Bound states of a tree with twelve attractive vertices and two leads

The wires are BC, DF, FH, IK, KM of length 1; AB, AD, DE, DG, GJ, HI, IL of length 2. Half-infinite leads start at K and M. A continuous ψ has the energy ∫ψ′² + Σαψ(vertex)², with α = −3/2 at E, K, L and M; α = −1 at A, B and D; α = −1/2 at F, G, H, I and J; α = 0 at C. Count the levels λ = −κ² below the continuum, and bound them.

Bounds on λ and κ are rounded outwards (lower ones down, upper ones up), and for the supersolution κ coth κℓ is rounded down and κ/sinh κℓ up. Percentages and factors come from the printed bounds, and are rounded up.

For given vertex values, named after the vertices, the least energy is approached with ψ linear on the wires and nearly constant on the leads:

B²/2 + C² + 3D²/2 − E² + 3F²/2 + G²/2 + H² + 3I²/2 + K²/2 − L² − M²/2 − AB − AD − 2BC − DE − 2DF − DG − 2FH − GJ − HI − 2IK − IL − 2KM
= (C − B)² − (1/2)(B + A)² + (1/2)(A − D)² − (E + D/2)² − (L + I/2)² − (1/2)(M + 2K)² + (5/2)(K − 2I/5)² + (27/20)(I − 10H/27)² + (22/27)(H − 27F/22)² + (3/11)(F − 11D/3)² − (29/12)(D + 6G/29)² + (35/58)(G − 29J/35)² − (29/70)J².

With six negative squares, there are exactly six negative levels.

Cutting every wire at its midpoint lowers all levels, and forcing ψ = 0 at a vertex's neighbours raises the lowest. Either way, each attractive vertex is left at the centre of a star, whose κ solves one equation.

vertex | cut star | pinned star
A | κ[2 tanh(κ)] = 1, κ ≤ 0.772 | unbound: Σ1/ℓ = 1 ≥ 1
B | κ[tanh(κ/2) + tanh(κ)] = 1, κ ≤ 0.888 | unbound: Σ1/ℓ = 3/2 ≥ 1
D | κ[tanh(κ/2) + 3 tanh(κ)] = 1, κ ≤ 0.559 | unbound: Σ1/ℓ = 5/2 ≥ 1
E, L | κ[tanh(κ)] = 3/2, κ ≤ 1.622 | κ[coth(2κ)] = 3/2, κ ≥ 1.49
F | κ[2 tanh(κ/2)] = 1/2, κ ≤ 0.723 | unbound: Σ1/ℓ = 2 ≥ 1/2
G | κ[2 tanh(κ)] = 1/2, κ ≤ 0.522 | unbound: Σ1/ℓ = 1 ≥ 1/2
H | κ[tanh(κ/2) + tanh(κ)] = 1/2, κ ≤ 0.602 | unbound: Σ1/ℓ = 3/2 ≥ 1/2
I | κ[tanh(κ/2) + 2 tanh(κ)] = 1/2, κ ≤ 0.461 | unbound: Σ1/ℓ = 2 ≥ 1/2
J | κ[tanh(κ)] = 1/2, κ ≤ 0.772 | unbound: Σ1/ℓ = 1/2 ≥ 1/2
K | κ[1 + 2 tanh(κ/2)] = 3/2, κ ≤ 0.838 | unbound: Σ1/ℓ = 2 ≥ 3/2
M | κ[1 + tanh(κ/2)] = 3/2, κ ≤ 1.021 | κ[1 + coth(κ)] = 3/2, κ ≥ 0.437

So −2.64 ≤ λ₁ ≤ −2.22.

For given vertex values, the least energy plus κ²∫ψ² is a quadratic form. Its matrix Q has the diagonal α + κ×(leads) + Σκ coth κℓ and the off-diagonals −κ/sinh κℓ. At κ = 1.5, (κ coth κℓ, κ/sinh κℓ) is (1.657, 0.705) for ℓ = 1; (1.507, 0.150) for ℓ = 2. Rounded down and applied to (1, 1, 1, 1, 22, 1, 1, 1, 1, 1, 1, 22, 1), Q gives

A: 2.014×1 − 0.150×(1 + 1) = 1.714
B: 2.164×1 − 0.150×1 − 0.705×1 = 1.309
C: 1.657×1 − 0.705×1 = 0.952
D: 5.178×1 − 0.150×(1 + 22 + 1) − 0.705×1 = 0.873
E: 0.007×22 − 0.150×1 = 0.004
F: 2.814×1 − 0.705×(1 + 1) = 1.404
G: 2.514×1 − 0.150×(1 + 1) = 2.214
H: 2.664×1 − 0.705×1 − 0.150×1 = 1.809
I: 4.171×1 − 0.150×(1 + 22) − 0.705×1 = 0.016
J: 1.007×1 − 0.150×1 = 0.857
K: 3.314×1 − 0.705×(1 + 1) = 1.904
L: 0.007×22 − 0.150×1 = 0.004
M: 1.657×1 − 0.705×1 = 0.952

Such a positive vector with no negative row (a supersolution) makes Q positive semidefinite, so λ₁ ≥ −2.25. In general Q has one negative pivot for each level below −κ². Take the pivots from A to M.

At κ = 1.499 they are 2.01, 2.15, 1.43, 5.16, 0.0021, 2.52, 2.50, 2.47, 4.16, 0.997, 3.19, 0.00087, 1.46, and at 1.498 the negative one is L's −0.00012, so −2.2471 ≤ λ₁ ≤ −2.2440.
At κ = 1.498 they are 2.01, 2.15, 1.42, 5.16, 0.0011, 2.34, 2.49, 2.45, 4.16, 0.996, 3.19, −0.00012, 1.76, and at 1.497 the negative ones are F's −0.16 and L's −0.0011, so −2.2441 ≤ λ₂ ≤ −2.2410.
At κ = 0.829 they are 0.783, 0.973, 0.398, 2.70, −0.648, 1.66, 1.24, 1.13, 2.41, 0.305, 1.44, −0.664, 4.7×10⁻⁵, and at 0.828 the negative ones are E's −0.65, L's −0.66 and M's −0.0027, so −0.6873 ≤ λ₃ ≤ −0.6855.
At κ = 0.718 they are 0.608, 0.755, 0.047, 0.847, −0.851, 1.02, 0.880, 0.544, 2.03, 0.126, 1.12, −0.787, −0.343, and at 0.717 the negative ones are E's −0.89, J's −0.027, L's −0.68 and M's −0.12, so −0.5156 ≤ λ₄ ≤ −0.5140.
At κ = 0.577 they are 0.409, 0.414, −1.06, 2.23, −0.869, 1.35, 0.823, 0.634, 1.76, 0.00079, 0.349, −1.44, −1.55, and at 0.576 the negative ones are C's −1.1, E's −0.87, J's −0.00063, L's −0.79 and M's −0.48, so −0.3330 ≤ λ₅ ≤ −0.3317.
At κ = 0.307 they are 0.123, −1.21, 1.83, 1.42, −1.09, 0.978, 0.410, −0.090, 4.11, −0.015, 11.5, −0.756, 0.0040, and at 0.306 the negative ones are B's −1.2, E's −1.1, H's −0.094, J's −0.020, L's −0.76 and M's −0.039, so −0.09425 ≤ λ₆ ≤ −0.09363.

Against those upper bounds, κ² of the deepest cut stars overstates the binding energies by at most 18%, 18%, 53%, 54%, a factor of 2.2 and a factor of 6.4, and the supersolution, with κ set just above the numerical ground state's, overstates the first by at most 0.27%.

With R the inverse of the zero-energy form's matrix, changing one α by −1/Rᵥᵥ makes that form singular, and a level passes through zero.

vertex | α | Rᵥᵥ | the count becomes
A | −1 | 46/29 | 7 for α < −75/46 ≈ −1.63
B | −1 | −12/29 | 5 for α ≥ 17/12 ≈ 1.42
C | 0 | 17/29 | 7 for α < −29/17 ≈ −1.71
D | −1 | −12/29 | 5 for α ≥ 17/12 ≈ 1.42
E | −3/2 | −32/29 | 5 for α ≥ −19/32 ≈ −0.594
F | −1/2 | −55/29 | 5 for α ≥ 3/110 ≈ 0.0273
G | −1/2 | 0 | 6 for every α
H | −1/2 | −189/116 | 5 for α ≥ 43/378 ≈ 0.114
I | −1/2 | 15/29 | 7 for α < −73/30 ≈ −2.43
J | −1/2 | −70/29 | 5 for α ≥ −3/35 ≈ −0.0857
K | −3/2 | 14/29 | 7 for α < −25/7 ≈ −3.57
L | −3/2 | −101/116 | 5 for α ≥ −71/202 ≈ −0.351
M | −3/2 | −2/29 | 5 for α ≥ 13